A quantum dot of 20 unit cubes in four layers

Layer 1:
· A B · · ·
· · · · · ·
· · · · · ·
· · · · · ·

Layer 2:
· C · · · ·
· D E F G H
I J K L · ·
M · · · · ·

Layer 3:
· · N O · ·
· · P Q · ·
R · · · · ·
· · · · · ·

Layer 4:
· · S · · ·
· · T · · ·
· · · · · ·
· · · · · ·

Layers are stacked along z, with x to the right and y up the page. Bound the lowest eigenvalue λ of the continuum −∇² in the union of A to T, with ψ = 0 on its surface. Where is the coarse lower bound's slack?

Bounds are rounded outwards (lower ones down, upper ones up). Gaps come from the printed bounds.

Enlarging the dot lowers λ, so the enclosing 6×4×4 box gives λ ≥ π²(1/36 + 1/16 + 1/16) ≥ 1.507. The ball of the same volume 20, with a radius just under 1.6839, lies lower too (Faber–Krahn), so λ ≥ π²/1.6839² ≥ 3.480. Along a wall-to-wall chord of length ℓ, the kinetic energy is at least π²/ℓ² per unit probability. Summed over the axis-parallel chords through a point, 1/ℓ² is 1/25 + 1/9 + 1/4 = 361/900 in E; 1/25 + 1/4 + 1/4 = 27/50 in F; 1/16 + 1/4 + 1/4 = 9/16 in I; 1/9 + 1/4 + 1/4 = 11/18 in P; 1/4 + 1/4 + 1/4 = 3/4 in N and Q; 1/25 + 1/9 + 1 = 259/225 in D; and no less in A, B, C, G, H, J, K, L, M, O, R, S and T. So λ ≥ 361π²/900 ≥ 3.958.

A plane section, which costs at least its own lowest level (certified separately), can replace two of the chords. Each cube then pays for its section and for the chord normal to it.

normal | sections and their lower bounds | a cheapest cube | λ ≥
x | EKNPST 4.66; FLOQ 8.58; ACDJ 9.35; IMR 9.58; B, G, H 19.73 | E: 4.66 + π²/25 | 5.05
y | DEFGHPQT 4.29; IJKLR 9.31; ABC, NOS 9.58; M 19.73 | D: 4.29 + π²/9 | 5.38
z | CDEFGHIJKLM 3.34; NOPQ 4.93; AB, ST 12.33; R 19.73 | E: 3.34 + π²/9 | 4.43

The inscribed 3×2×1 box DEFJKL gives λ ≤ 49π²/36 ≤ 13.44. A better trial state mixes the normalized ground states of four boxes, each extended by zero: u₁ on DEFJKL (3×2×1, level 13.44), u₂ on EFPQ (2×1×2, level 14.81), u₃ on NOPQ (2×2×1, level 14.81) and u₄ on NPST (1×2×2, level 14.81). Where they overlap, (∫uᵢuⱼ, ∫∇uᵢ·∇uⱼ) is (0.291, 1.77) for u₁u₂; (0.360, 2.67) for u₂u₃ and u₃u₄; (0.114, 0.283) for u₂u₄. These are rounded to the safe side, and ψ = 9u₁ + 10u₂ + 8u₃ + 7u₄ has ∫ψ² ≥ 460.26 and ∫|∇ψ|² ≤ 5327.63, so λ ≤ 11.58.

Hersch's method gives each shared face its own number p, and adds p∫ψ² over that face to the energy on one side and −p∫ψ² on the other, which changes nothing in total. Each cube then separates into intervals with these Robin coefficients at their ends (∞ at walls), and λ is at least the lowest cube's level. The table gives each interval's two coefficients and its ground state, with rounded constants and coordinates measured within the cube, and adds up the exact levels, each rounded down.

cube | x ends: ground state | y | z | level ≥
A | (∞, 3.3): sin(2.49x) | (∞, ∞): sin(πy) | (∞, −2.7): sinh(2.67z) | 6.22 + 9.86 − 7.16 = 8.92
B | (−3.3, ∞): sinh(3.29(1−x)) | (∞, ∞): sin(πy) | (∞, ∞): sin(πz) | −10.83 + 9.86 + 9.86 = 8.89
C | (∞, ∞): sin(πx) | (−2.6, ∞): sinh(2.57(1−y)) | (2.7, ∞): sin(2.41(1−z)) | 9.86 − 6.61 + 5.81 = 9.06
D | (∞, −1.9): sinh(1.80x) | (0.6, 2.6): sin(1.45(1−y) + 0.51) | (∞, ∞): sin(πz) | −3.24 + 2.11 + 9.86 = 8.73
E | (1.9, 0.2): sin(1.18x + 0.56) | (1.6, ∞): sin(2.20(1−y)) | (∞, 0): sin(πz/2) | 1.39 + 4.83 + 2.46 = 8.68
F | (−0.2, 3.3): sin(1.07(1−x) + 0.31) | (2, ∞): sin(2.29(1−y)) | (∞, −0.1): sin(1.50z) | 1.14 + 5.23 + 2.26 = 8.63
G | (−3.3, 3.3): exp(−3.3x) | (∞, ∞): sin(πy) | (∞, ∞): sin(πz) | −10.89 + 9.86 + 9.86 = 8.83
H | (−3.3, ∞): sinh(3.29(1−x)) | (∞, ∞): sin(πy) | (∞, ∞): sin(πz) | −10.83 + 9.86 + 9.86 = 8.89
I | (∞, −2): sinh(1.92x) | (3.3, ∞): sin(2.49(1−y)) | (∞, 3.3): sin(2.49z) | −3.67 + 6.22 + 6.22 = 8.77
J | (2, −1.5): sinh(1.48x + 0.95) | (∞, −0.6): sin(1.05y) | (∞, ∞): sin(πz) | −2.19 + 1.10 + 9.86 = 8.77
K | (1.5, 0): cos(0.988(1−x)) | (∞, −1.6): sinh(1.43y) | (∞, ∞): sin(πz) | 0.97 − 2.04 + 9.86 = 8.79
L | (0, ∞): cos(πx/2) | (∞, −2): sinh(1.92y) | (∞, ∞): sin(πz) | 2.46 − 3.67 + 9.86 = 8.65
M | (∞, ∞): sin(πx) | (∞, −3.3): sinh(3.29y) | (∞, ∞): sin(πz) | 9.86 − 10.83 + 9.86 = 8.89
N | (∞, 0.8): sin(1.96x) | (−1.1, ∞): sinh(0.553(1−y)) | (∞, 2): sin(2.29z) | 3.83 − 0.31 + 5.23 = 8.75
O | (−0.8, ∞): sin(0.759(1−x)) | (−1.5, ∞): sinh(1.29(1−y)) | (∞, ∞): sin(πz) | 0.57 − 1.66 + 9.86 = 8.77
P | (∞, 0.5): sin(1.84x) | (∞, 1.1): sin(2.06y) | (0, 1.9): cos(1.06z) | 3.37 + 4.24 + 1.12 = 8.73
Q | (−0.5, ∞): sin(1.17(1−x)) | (∞, 1.5): sin(2.17y) | (0.1, ∞): sin(1.63(1−z)) | 1.35 + 4.72 + 2.66 = 8.73
R | (∞, ∞): sin(πx) | (∞, ∞): sin(πy) | (−3.3, ∞): sinh(3.29(1−z)) | 9.86 + 9.86 − 10.83 = 8.89
S | (∞, ∞): sin(πx) | (0.1, ∞): sin(1.63(1−y)) | (−2, ∞): sinh(1.92(1−z)) | 9.86 + 2.66 − 3.67 = 8.85
T | (∞, ∞): sin(πx) | (∞, −0.1): sin(1.50y) | (−1.9, ∞): sinh(1.80(1−z)) | 9.86 + 2.26 − 3.24 = 8.88

Hence λ ≥ 8.63, set by F, which beats the planes' 5.38. Subdividing tightens this. Each row below uses the optimal p on its grid for the lower bound, and Rayleigh–Ritz with piecewise triquadratic functions for the upper one. Graded parts grow as 1:3:5 from both ends.

parts per side | numbers p | functions | lower | upper | gap/upper | time
1 | 24 | 49 | 8.73 | 10.51 | 17% | 10 ms
2 equal | 336 | 771 | 9.34 | 10.33 | 9.6% | 60 ms
4 equal | 3264 | 8071 | 9.78 | 10.24 | 4.5% | 0.8 s
4 graded | 3264 | 8071 | 9.87 | 10.21 | 3.3% | 0.8 s
6 graded | 11664 | 29579 | 10.02 | 10.20 | 1.8% | 3.9 s

With undivided cubes, the best p makes all 20 levels equal, and their Lagrange multipliers act as probabilities. On the best trial state the 20 inequalities have a total slack of 10.20 − 8.73 ≈ 1.5. The shares, uncertified, are:

cube | multiplier | trial probability | slack
P | 23.6% | 25.5% | 28.1%
E | 17.7% | 18.3% | 22.1%
Q | 15.7% | 16.0% | 17.4%
F | 14.3% | 14.0% | 15.9%
N | 9.5% | 9.3% | 7.9%
O | 4.8% | 4.3% | 1.8%
K | 4.9% | 4.2% | 1.7%
L | 3.1% | 2.6% | 1.4%
T | 1.8% | 2.1% | 1.2%
S | 2.0% | 1.7% | 0.9%
D | 1.5% | 1.2% | 1.0%
J | 0.6% | 0.6% | 0.1%
the other eight together | 0.5% | 0.2% | 0.5%